Bounds on the charge dispersion of a superconducting island with Josephson energy 4 cos φ + 25 cos 2φ − cos 3φ

A superconducting island has H = 4(n − g)² + V in units of its charging energy e²/2C, with V = 4 cos φ + 25 cos 2φ − cos 3φ. The phase φ has period 2π, and n = −i d/dφ counts Cooper pairs, with no cut-off. The offset charge is g. V has local minima of −25.2 at φ ≈ ±1.64; a local maximum of 22.0 at φ = π; a local maximum of 28.0 at φ = 0. Bound the charge dispersion, Δ, which is the ground energy at g = ½ minus that at g = 0.

Bounds, including derived ones, are rounded outwards (lower ones down, upper ones up). The relative width of Δ's interval comes from the printed numbers.

Gauging g away makes ψ periodic at g = 0 and antiperiodic at g = ½. Let E₀ be the lowest periodic level, and E₊ and E₋ the lowest even and odd antiperiodic ones, so that Δ = min(E₊, E₋) − E₀. In z = cos φ, V = −4z³ + 50z² + 7z − 25. Each of these states has the sign of a known function G, so μₜ = ∫zᵗ Gψ dφ are moments of a positive measure (Handy and Bessis). Write (H − E)Gh = GR, with primes for d/dz. Then ∫GRψ = 0 for h = zᵗ is their recursion, and their Hankel minors are nonnegative.
For E₀, with G = 1 and μ₀ = 1:
  R = (4z² − 4)h″ + 4zh′ + (−4z³ + 50z² + 7z − 25 − E)h
  −4μₜ₊₃ + 50μₜ₊₂ + 7μₜ₊₁ + [(2t + 5)(2t − 5) − E]μₜ − 4t(t − 1)μₜ₋₂ = 0
  μ₃ = −6.25 − 0.25E + 1.75μ₁ + 12.5μ₂
  μ₄ = −78.125 − 3.125E + 16.625μ₁ − 0.25Eμ₁ + 158μ₂
  μ₅ = −989.5 − 39.5E + 210.875μ₁ − 3.125Eμ₁ + 1994.625μ₂ − 0.25Eμ₂
  μ₂μ₄ − μ₃² = (−625 − 50E − E² + 350μ₁ + 14Eμ₁ + 1250μ₂ + 50Eμ₂ − 49μ₁² − 434μ₁μ₂ − 4Eμ₁μ₂ + 28μ₂²)/16 ≥ 0
For E₊, with G = cos(φ/2) and μ₀ = 1:
  R = (4z² − 4)h″ + (8z − 4)h′ + (−4z³ + 50z² + 7z − 24 − E)h
  −4μₜ₊₃ + 50μₜ₊₂ + 7μₜ₊₁ + [4(t + 3)(t − 2) − E]μₜ − 4tμₜ₋₁ − 4t(t − 1)μₜ₋₂ = 0
  μ₃ = −6 − 0.25E + 1.75μ₁ + 12.5μ₂
  μ₄ = −76 − 3.125E + 17.875μ₁ − 0.25Eμ₁ + 158μ₂
  μ₅ = −962.5 − 39.5E + 224.5μ₁ − 3.125Eμ₁ + 1996.875μ₂ − 0.25Eμ₂
  μ₂μ₄ − μ₃² = (−576 − 48E − E² + 336μ₁ + 14Eμ₁ + 1184μ₂ + 50Eμ₂ − 49μ₁² − 414μ₁μ₂ − 4Eμ₁μ₂ + 28μ₂²)/16 ≥ 0
For E₋, with G = sin(φ/2) and μ₀ = 1:
  R = (4z² − 4)h″ + (8z + 4)h′ + (−4z³ + 50z² + 7z − 24 − E)h
  −4μₜ₊₃ + 50μₜ₊₂ + 7μₜ₊₁ + [4(t + 3)(t − 2) − E]μₜ + 4tμₜ₋₁ − 4t(t − 1)μₜ₋₂ = 0
  μ₃ = −6 − 0.25E + 1.75μ₁ + 12.5μ₂
  μ₄ = −74 − 3.125E + 17.875μ₁ − 0.25Eμ₁ + 158μ₂
  μ₅ = −937.5 − 39.5E + 228.5μ₁ − 3.125Eμ₁ + 1996.875μ₂ − 0.25Eμ₂
  μ₂μ₄ − μ₃² = (−576 − 48E − E² + 336μ₁ + 14Eμ₁ + 1216μ₂ + 50Eμ₂ − 49μ₁² − 414μ₁μ₂ − 4Eμ₁μ₂ + 28μ₂²)/16 ≥ 0

An h with R > 0 contradicts this, and so excludes E. For G = 1 and E = −10.5,
  h = z⁵ − 40z⁴ − 16z³ + 93z² + 18z − 55.7
  h′ = 5z⁴ − 160z³ − 48z² + 186z + 18
  h″ = 20z³ − 480z² − 96z + 186
  R = −4z⁸ + 210z⁷ − 1929z⁶ − 1366.5z⁵ + 2486z⁴ + 1349.8z³ − 599.5z² − 194.9z + 63.65
R is positive for −1 < z < 1, with minimum 3.1 at z ≈ 0.301. Here h changes sign at z ≈ 0.962. Kept only where h < 0, so that hR < 0, the test function is a trial state of energy below E, so E₀ < −10.5.
For G = sin(φ/2) and E = −13,
  h = z⁵ + 30z⁴ − 10z³ − 76z² + 14z + 60.3
  h′ = 5z⁴ + 120z³ − 30z² − 152z + 14
  h″ = 20z³ + 360z² − 60z − 152
  R = −4z⁸ − 70z⁷ + 1547z⁶ + 123z⁵ − 1836z⁴ − 43.2z³ + 565z² + 12.1z + 0.7
R is positive for −1 < z < 1, with minimum 0.49 at z ≈ −0.776. As h > 0 too, the local energy E + R/h exceeds E, and E₋ > −13 (Barta).
The table has the best bounds found as more moments are used, each with an exactly checked h. Diagonalization guides the search for E.

moments up to | E₀ | E₊ | E₋ | Δ | seconds
z⁴ | [−25.2, 23.6] | [−20.4, 26.7] | [−21.1, 24.2] | ≤ 49.4 | 0.09
z⁶ | [−18.3, −0.4] | [−15.3, −8.9] | [−16.9, −6.7] | ≤ 9.4 | 0.09
z⁸ | [−13.3, −10.9] | [−12.30, −11.73] | [−12.8, −11.3] | ≤ 1.57 | 0.1
z¹⁰ | [−12.31, −12.15] | [−12.103, −12.080] | [−12.229, −12.140] | ≤ 0.17 | 0.1
z¹² | [−12.2331, −12.2270] | [−12.08988, −12.08919] | [−12.1809, −12.1771] | [0.0461, 0.0560] | 0.2
z¹⁶ | [−12.2300917, −12.2300901] | [−12.0895509, −12.0895495] | [−12.1791402, −12.1791384] | [0.0509499, 0.0509533] | 0.3

The last interval for Δ has a width of 6.7×10⁻⁵ times its midpoint. At g = ½ the ground state is odd about φ = 0 in this gauge, and the first excitation energy lies in [0.0895875, 0.0895907].

The same method gives Δ as the capacitance is scaled, with V and the unit of energy kept.

factor | Δ
0.5 | [0.48382, 0.48428]
1 | [0.0509499, 0.0509533]
2 | [0.001929401, 0.001929429]
3 | [0.000156377, 0.000156475]